Bose–Hubbard model on the cross-linked ladder at fixed chemical potential: moment bootstrap

Each site of the infinite cross-linked ladder (two legs, with both diagonals in every square) holds any number of bosons, n = b†b. A site has 2 leg bonds, 1 rung bond and 2 diagonal bonds.
H = −Σ_leg (b_i†b_j + h.c.) − 2 Σ_rung (b_i†b_j + h.c.) − 2 Σ_diagonal (b_i†b_j + h.c.) + 10 Σ n_i(n_i − 1) − 7 Σ n_i.
Bound e, the lowest energy per site over all particle numbers.

Bounds and proved ranges are rounded outwards (lower ends down, upper ends up). Gaps come from the rounded bounds.

For a first lower bound, dropping (b_i − b_j)†(b_i − b_j) ≥ 0 from every bond leaves 10n(n − 1) − 15n on each site. For n = 0, 1, 2, … this convex function starts 0, −15, −10, 15, so e ≥ −15.

Trial states give the upper bounds −9.308 from a mean-field product with ⟨n⟩ = 1.07 and |⟨b⟩| = 0.88; −9.485 from a product of clusters of 4 sites; −9.583, −9.671, −9.698 and −9.701 from matrix-product states of bond dimension 2, 4, 8 and 12.

The bootstrap works with the moments of a large periodic lattice's ground state, which stays a ground state when averaged over the space group, complex conjugation and the global phase. Let 1 be a neighbour of site 0 across a leg bond, 2 be a neighbour across a rung bond and 3 be a neighbour across a diagonal bond, and average over the choices. Then
e = −7⟨n⟩ + 10⟨b†²b²⟩ − 2⟨b₀†b₁⟩ − 2⟨b₀†b₂⟩ − 4⟨b₀†b₃⟩.
Minimizing this under constraints that the ground state obeys gives a lower bound. For any operators O, the matrix ⟨O†O′⟩ is positive (positivity), and ⟨[H, O]⟩ = 0 (stationarity). As no O can lower the energy, the matrix G(O, O′) = ½⟨O†[H, O′] + O′†[H, O]⟩ is positive too (stability). For example,
G(b, b) = 7⟨n⟩ − 20⟨b†²b²⟩ + 2⟨b₀†b₁⟩ + 2⟨b₀†b₂⟩ + 4⟨b₀†b₃⟩
G(b†, b†) = −7 + 33⟨n⟩ + 20⟨b†²b²⟩ − 2⟨b₀†b₁⟩ − 2⟨b₀†b₂⟩ − 4⟨b₀†b₃⟩
G(n, n) = 2⟨b₀†b₁⟩ + 2⟨b₀†b₂⟩ + 4⟨b₀†b₃⟩
G(b², b²) = −6⟨b†²b²⟩ − 40⟨b†³b³⟩ + 4⟨b₀†²b₀b₁⟩ + 4⟨b₀†²b₀b₂⟩ + 8⟨b₀†²b₀b₃⟩
G(b†b², b†b²) = −13⟨b†²b²⟩ − 53⟨b†³b³⟩ − 20⟨b†⁴b⁴⟩ + 4⟨b₀†²b₀b₁⟩ + 4⟨b₀†²b₀b₂⟩ + 8⟨b₀†²b₀b₃⟩ + 2⟨b₀†³b₀²b₁⟩ + 2⟨b₀†³b₀²b₂⟩ + 4⟨b₀†³b₀²b₃⟩
G(b†², b†²) = 12 + 264⟨n⟩ + 246⟨b†²b²⟩ + 40⟨b†³b³⟩ − 8⟨b₀†b₁⟩ − 8⟨b₀†b₂⟩ − 16⟨b₀†b₃⟩ − 4⟨b₀†²b₀b₁⟩ − 4⟨b₀†²b₀b₂⟩ − 8⟨b₀†²b₀b₃⟩
G(b, b†b²) = −13⟨b†²b²⟩ − 20⟨b†³b³⟩ + 2⟨b₀†²b₀b₁⟩ + 2⟨b₀†²b₀b₂⟩ + 4⟨b₀†²b₀b₃⟩

The first rung is positivity for the operators 1, b₀², b₀³, and b, b† and n on site 0 and its 5 neighbours. Later rungs add stationarity and stability, which grow with the moments in use, and these groups of operators with their adjoints (not counting any that the first rung has):
hops (10 operators): b_i†b_j, n_j on bonds at site 0
far (48 operators): b within seven steps
cubics (52 operators): b_i, n_i b_i, n_i b_j, b_i†b_j² on the hops' bonds
pairs (21 operators): b_i², b_i b_j there
quartics (31 operators): b_i†²b_i², b_i†²b_i b_j, n_i n_j there
integers: ⟨O†(n₀ − m)(n₀ − m − 1)O′⟩ is positive, for m = 0…3 and O of degree 2 or less
Each dual certificate is checked in interval arithmetic. Its residual is controlled by a priori bounds ⟨b†ᵏbᵏ⟩ ≤ 1.8, 1.4, 0.81, 0.67, … for k = 1, 2, …, which follow from G(bᵏ, bᵏ) ≥ 0.

Each row keeps the earlier constraints. Where there was a choice, the first column shows the gap that each candidate would leave, and the best was taken. Gaps to −9.701 are relative to the size of the best trial state's hopping energy, which is 6.37.
gap if added | added | moments | largest matrix | e ≥ | gap | seconds (other candidates excluded)
– | first rung | 13 | 7 | −15.626 | 93% | 0.03
– | stationarity and stability | 20 | 7 | −15.626 | 93% | 0.03
hops 16%, far 93%, cubics 14%, pairs 93%, quartics 63%, integers 83% | cubics | 134 | 32 | −10.623 | 14% | 0.1
hops 9.4%, far 14%, pairs 12%, quartics 8.5%, integers 11% | quartics | 305 | 38 | −10.241 | 8.5% | 0.3
hops 6.1%, far 7.3%, pairs 8.4%, integers 8.5% | hops | 764 | 48 | −10.090 | 6.1% | 2
far 4.1%, pairs 6.1%, integers 6.0% | far | 1522 | 56 | −9.962 | 4.1% | 10
pairs 4.1%, integers 4.0% | integers | 1522 | 56 | −9.956 | 4.0% | 11
– | pairs | 1522 | 56 | −9.950 | 3.9% | 11
The last rung has 225 stationarity equations. Its gap is 11% without stability, 6.6% without hops, 6.6% without cubics, 6.3% without quartics, 5.9% without far, 4.1% without integers, 4.1% without stationarity and 4.0% without pairs.

Some optimal moments of the first and last rungs follow. They are uncertified, and quantities at an optimum use their unrounded values. Extremizing a moment on the last rung, with the energy held below the best trial state's, proves a range for it. A dash marks a first-rung moment that isn't in e, or a range that wasn't calculated.
moment | first rung | last rung | proved range
⟨n⟩ | 1.25 | 1.08 | 0.99 to 1.19
⟨b†²b²⟩ | 0.31 | 0.40 | 0.26 to 0.56
⟨b₀†b₁⟩ | 1.25 | 0.78 | 0.60 to 0.89
⟨b₀†b₂⟩ | 1.250 | 0.813 | –
⟨b₀†b₃⟩ | 1.250 | 0.803 | –
⟨n₀n₁⟩ | – | 1.132 | –
⟨b†³b³⟩ | – | 0.049 | –
At the last optimum, G(b, b†b²)² ≤ G(b, b) G(b†b², b†b²) reads 1.68² ≤ 5.93 × 2.08. The bounds leave open whether the density is exactly 1. In all, −9.950 ≤ e ≤ −9.701. Fitted to the last rung's moments, the operator A ≈ b₀ + 1.39n₀b₀ + 0.0099 Σ_leg b_j − 0.5 Σ_rung b_j − 0.44 Σ_diagonal b_j + 0.021n₀ Σ_leg b_j + 0.0084n₀ Σ_rung b_j + 0.063n₀ Σ_diagonal b_j + 0.037 Σ_leg n_j b_j − 0.55 Σ_rung n_j b_j − 0.32 Σ_diagonal n_j b_j has ⟨A†A⟩ = 0.0015 before rounding, against 1.1 for its first term alone, so its square is a nearly tight constraint.

With stationarity, stability, cubics, quartics and hops added, at other chemical potentials:
coefficient of Σ n | e ≥ | trial state's e | ⟨n⟩
3 | −1.66 | −1.45 | 0.39 to 0.66
−2 | −5.26 | −4.88 | 0.69 to 0.99
−12 | −16.17 | −15.71 | 1.18 to 1.50
−17 | −23.58 | −23.04 | 1.45 to 1.76